Testing whether energies add for a hindered plane rotor

A plane rotor has H = −d²/dθ² + V with V = 4 cos 2θ + 4 cos 4θ, on 2π-periodic functions and in units of its rotational constant. E₀ is its lowest energy. The ground state has no node, so work among states even in θ. With c = cos θ ∈ [−1, 1], V = 32c⁴ − 24c². Let e₁ and e₂ be the corresponding energies with V replaced by V₁ = −24c² and by V₂ = 32c⁴. Prove or refute the claim E₀ ≥ e₁ + e₂.

Bounds are rounded outwards (lower ones down, upper ones up). Percentages and bounds on e₁ + e₂ come from the rounded numbers as printed.

Adding the two Hamiltonians counts the kinetic energy twice, so the claim is not automatic. For real W(θ), integrating ‖ψ′ + Wψ‖² by parts gives H = A†A + U, with A = d/dθ + W and U = V + W′ − W². As A†A ≥ 0, H ≥ inf U, and a number lies under U if the difference can be written with no negative term.

For V₁. Take ψ = 1 + 58c², so that ψ′ = −116c sin θ. Averaging over the normalized measure, ⟨cⁿ⁺²⟩/⟨cⁿ⟩ = (n + 1)/(n + 2) and odd moments vanish, so ⟨c²⟩ = 1/2, ⟨c⁴⟩ = 3/8 and ⟨c⁶⟩ = 5/16. Then
  norm = ⟨3364c⁴ + 116c² + 1⟩ = 2523/2 + 58 + 1 = 2641/2
  kinetic = ⟨−13456c⁴ + 13456c²⟩ = −5046 + 6728 = 1682
  potential = ⟨−80736c⁶ − 2784c⁴ − 24c²⟩ = −25230 − 1044 − 12 = −26286
and e₁ ≤ (1682 − 26286)/(2641/2) = −49208/2641 < −18.63.

For V₂. Take ψ = 1 − c², so that ψ′ = 2c sin θ. Averaging over the normalized measure, ⟨cⁿ⁺²⟩/⟨cⁿ⟩ = (n + 1)/(n + 2) and odd moments vanish, so ⟨c²⟩ = 1/2, ⟨c⁴⟩ = 3/8, ⟨c⁶⟩ = 5/16 and ⟨c⁸⟩ = 35/128. Then
  norm = ⟨c⁴ − 2c² + 1⟩ = 3/8 − 1 + 1 = 3/8
  kinetic = ⟨−4c⁴ + 4c²⟩ = −3/2 + 2 = 1/2
  potential = ⟨32c⁸ − 64c⁶ + 32c⁴⟩ = 35/4 − 20 + 12 = 3/4
and e₂ ≤ (1/2 + 3/4)/(3/8) = 10/3 < 3.34.

For V. With W = ac³ sin θ, U = a²c⁸ − a²c⁶ + (4a + 32)c⁴ − (3a + 24)c², and inf U is largest near a = −4.00. For W = −4c³ sin θ,
  W′ = 12c² − 16c⁴ and W² = 16c⁶ − 16c⁸
  U = 16c⁸ − 16c⁶ + 16c⁴ − 12c²
  U + 3 = 16c⁸ − 16c⁶ + 16c⁴ − 12c² + 3 = (c² − 1/2)²(16c⁴ + 12) ≥ 0
so E₀ ≥ −3.

So e₁ + e₂ ≤ −15.29 < −3.00 ≤ E₀, and the claim is true here. Numerically (uncertified) e₁ ≈ −19.369, e₂ ≈ 2.979 and E₀ ≈ −1.364, so the sum is off by 479% of the zero-point energy (3.14).